Two equal rooms joined by two doors

The hard box 0 < x < 18, 0 < y < 9 has a thin hard wall at x = 9, open for 0 < y < 2 and 7 < y < 9. Bound the lowest levels of the continuum −∇².

Bounds, including those on the lowest level's shift, are rounded outwards (lower ones down, upper ones up). Gaps and the shift come from the printed numbers.

Without the wall, the first levels are 5π²/324 = 0.1523 and 2π²/81 = 0.243694. With the doors shut, the first is 2π²/81 = 0.243694. At energy E, the mode sin qy with q = mπ/9 has κ = √(q² − E), and with unit value at the wall and zero at both ends, its slope drops there by D = 2κ coth 9κ.

Weinstein's method lowers the levels by relaxing ψ = 0 on the wall to the single condition ∫gψ dy = 0. Take g = 3 on (2, 2.25), 2 on (2.25, 6.75) and 3 on (6.75, 7), so that G = ∫g sin qy dy = [3 cos(2q) − cos(9q/4) + cos(27q/4) − 3 cos(7q)]/q. At E = 0.241:

m | κ | D | G | G²/D ≤
1 | 0.345186i | −19.76 | 9.116 | −4.205
3 | 0.9250 | 1.850 | −1.514 | 1.240
5 | 1.675 | 3.350 | −2.420 | 1.749
7 | 2.3936 | 4.787 | −0.152 | 0.005
9 | 3.103 | 6.206 | 1.460 | 0.344
11 | 3.808 | 7.616 | 0.640 | 0.054
13 | 4.511 | 9.022 | −0.931 | 0.097
15 | 5.213 | 10.43 | −0.843 | 0.069
17 | 5.914 | 11.83 | 0.536 | 0.025
19 | 6.614 | 13.23 | 0.906 | 0.063

The modes that the table skips have G = 0. The later terms add at most 0.176, for a total of at most −0.383. A negative total means that the constraint removes the one level below E, so λ₁ ≥ 0.241. From above, let ψ solve −∇²ψ = Eψ in each room. Across the doors it is piecewise linear, with 0 at the ends and 5 at 1, 6 at 1.5, 6 at 7.5 and 5 at 8. Its transform is F = [3 sin(q) + 14 sin(3q/2) − 12 sin(2q) − 12 sin(7q) + 14 sin(15q/2) + 3 sin(8q)]/q². At E = 0.242:

m | κ | D | F | F²D ≤
1 | 0.346631i | −31.631 | 5.1312 | −832.8
3 | 0.9245 | 1.849 | 11.318 | 236.9
5 | 1.6746 | 3.349 | 9.230 | 285.4
7 | 2.3934 | 4.787 | 2.260 | 24.5
9 | 3.103 | 6.206 | −2.837 | 50.0
11 | 3.808 | 7.616 | −2.814 | 60.4
13 | 4.511 | 9.022 | −0.006 | 0.1
15 | 5.213 | 10.43 | 1.590 | 26.4
17 | 5.914 | 11.83 | 0.777 | 7.2
19 | 6.614 | 13.23 | −0.622 | 5.2

The modes that the table skips have F = 0. The later terms add at most 24.3, for a total of at most −112.4. This has the sign of ∫|∇ψ|² − Eψ², so λ₁ ≤ 0.242. With several functions of each kind the sums become matrices, whose negative eigenvalues count the levels. The first row below starts afresh, with a constant g on each piece of wall and a single hat function in each door, and later rows subdivide these, most finely near the wall's tips. Levels that the first row already fixes to within 0.05% are left out.

functions g, ψ | λ₁ | λ₃ | λ₄ | λ₁'s gap/shift | time
1, 2 | 0.2410 to 0.2423 | 0.517 to 0.603 | 0.5967 to 0.6036 | 57% | 0.1 s
6, 6 | 0.24126 to 0.24156 | 0.5983 to 0.5997 | 0.5993 to 0.6014 | 13% | 0.2 s
12, 12 | 0.241363 to 0.241436 | 0.5987 to 0.5991 | 0.6004 to 0.6009 | 3.2% | 0.2 s
24, 26 | 0.2413946 to 0.2414014 | 0.5988 to 0.5990 | 0.6007 to 0.6008 | 0.30% | 0.4 s

The shift of λ₁ from the shut room is 0.002292 to 0.002300, and the table divides by the first. This shift is also the splitting from the lowest odd state, since that ignores the doors.